Cutting a C₁₄H₁₄ hydrocarbon with one hexagon into fragments: lower bounds in the extended Hubbard model

The molecule is C₁₄H₁₄, with the SMILES C=CC=Cc1ccc(C=C)cc1C=C. Its 14 carbons, numbered in that order, have one π orbital each, and the 14 bonds are 1–2–…–10, 11–12–13–14, 5–12 and 8–11. The Hamiltonian is H = −t Σ hᵢⱼ + U Σ nᵢ↑nᵢ↓ + V Σ (nᵢ − 1)(nⱼ − 1), where hᵢⱼ = Σσ (c†ᵢσ cⱼσ + h.c.) hops along a bond. Here t = 1, U = 4 and V = 1 on the bonds, so energies are in units of t.

We bound E₀, the lowest energy of this finite lattice model with 14 π electrons, using interacting pieces of at most six atoms.

Bounds are rounded outwards (lower ones down, upper ones up, after a tiny safety margin that can shift even round values). Gaps and percentages come from the printed numbers.

From above, the best determinant found, which breaks spin symmetry with |n↑ − n↓| up to 0.79, gives −8.050 and a matrix-product state of bond dimension 200 gives E₀ ≤ −9.613, with a hopping energy of −15.2. For a lower bound, put xᵢ = nᵢ − 1 and qᵢ = xᵢ²/2. Since Σxᵢ = 0, the on-site terms equal 4Σqᵢ. If H is cut into pieces, E₀ is at least the sum of their lowest eigenvalues, each taken over all electron numbers N and spins S (Anderson's bound).

Start with the bonds. Each term is shared equally among those of the 14 pieces that contain it. Like pieces share a row.

piece | how many | N, S | energy ≥
−h₁₂ + 4q₁ + 2q₂ + x₁x₂ | 3 | 2, 0 | −1.2361
−h₂₃ + 2(q₂ + q₃) + x₂x₃ | 3 | 2, 0 | −1.5616
−h₄₅ + 2q₄ + (4/3)q₅ + x₄x₅ | 7 | 2, 0 | −1.6943
−h₅,₁₂ + (4/3)(q₅ + q₁₂) + x₅x₁₂ | 1 | 2, 0 | −1.8403

So E₀ ≥ −3×1.2361 − 3×1.5616 − 7×1.6943 − 1.8403 = −22.0935. The pieces' ground states disagree: ⟨q₉⟩ is 0.138 in {9, 10} but 0.209 in {8, 9} (the trial state has 0.124). Moving a little of a term to the piece where it contributes the higher energy raises the sum.

The next table tunes the shares, then adds a free-electron piece that spans the whole graph (its minimum is −Σ|one-electron levels|), and then lets overlapping pieces trade terms Sᵢ·Sⱼ, xᵢxⱼ and longer hops that cancel in the sum. A piece that lies inside a larger one is dropped. A linking piece is a bond that those rings miss, with its neighbours if that makes at most six.

pieces | how many | atoms in each | equal | tuned | free piece | trades | gap/hopping energy | seconds
bonds | 14 | 2 | −22.10 | −21.87 | −15.32 | −15.32 | 38% | 4.2
stars (an atom and its neighbours) | 11 | 3–4 | −12.92 | −11.02 | −11.02 | −11.00 | 9.1% | 3.8
connected triples | 17 | 3 | −14.26 | −12.24 | −11.91 | −11.86 | 15% | 5.9
hexagons with linking pieces | 6 | 4–6 | −12.04 | −10.54 | −10.54 | −10.38 | 5.0% | 12
connected sets of four | 24 | 4 | −14.11 | −10.89 | −10.89 | −10.59 | 6.4% | 21
bonds with all their neighbours | 11 | 4–6 | −12.98 | −10.67 | −10.67 | −10.31 | 4.6% | 19

For the bonds with all their neighbours, the three steps remove 69%, 0% and 11% of the equal shares' gap.

Here is a whole certificate on the hexagons with linking pieces, with the shares from the column “tuned” rounded. A piece's slack is its mean in the trial state less its bound.

piece | copies | N, S | energy ≥ | slack
−(h₁₂ + h₂₃) − 0.5h₃₄ + 4(q₁ + q₂) + 3.2q₃ − 0.65q₄ + x₁x₂ + x₂x₃ − 0.05x₃x₄ | 1 | 4, 0 | −1.996 | 0.074
0.05q₃ + 0.1q₄ + 0.05x₄x₅ | 1 | tie, 2 to 4 electrons | −0.001 | 0.016
−0.5(h₃₄ + h₅,₁₂) − h₄₅ − 0.55h₅₆ + 0.75q₃ + 4.55q₄ + 4.15q₅ + 0.45q₆ + 1.05x₃x₄ + 0.95x₄x₅ + 0.75x₅x₆ + 0.55x₅x₁₂ | 1 | 5, 1/2 | −1.817 | 0.312
−0.45h₅₆ + 0.05h₅,₁₂ − h₆₇ − 0.7h₇₈ − 0.65h₈,₁₁ − 0.3h₁₁,₁₂ − 0.05q₅ + 3.55q₆ + 3.95q₇ + 1.25q₈ + 2.9q₁₁ − 0.1q₁₂ + 0.25x₅x₆ − 0.05x₅x₁₂ + x₆x₇ + 0.55x₇x₈ + 0.45x₈x₁₁ + 0.3x₁₁x₁₂ | 1 | 6, 0 | −2.314 | 0.216
−0.55h₅,₁₂ − 0.7h₁₁,₁₂ − (h₁₂,₁₃ + h₁₃,₁₄) − 0.1q₅ + 0.8q₁₁ + 4.1q₁₂ + 4(q₁₃ + q₁₄) + 0.5x₅x₁₂ + 0.7x₁₁x₁₂ + x₁₂x₁₃ + x₁₃x₁₄ | 1 | 4, 0 or 6, 0 | −2.449 | 0.198
−0.3h₇₈ − (h₈₉ + h₉,₁₀) − 0.35h₈,₁₁ + 0.05q₇ + 2.75q₈ + 4(q₉ + q₁₀) + 0.3q₁₁ + 0.45x₇x₈ + x₈x₉ + x₉x₁₀ + 0.55x₈x₁₁ | 1 | 5, 1/2 | −1.991 | 0.139

So E₀ ≥ −1.996 − 0.001 − 1.817 − 2.314 − 2.449 − 1.991 = −10.568. The slacks add up to 0.955, which is this certificate's gap, and 33% of that lies in the piece on {3, 4, 5, 6, 12}. The best entry in the table of all the cuts gives −10.31 ≤ E₀ ≤ −9.613.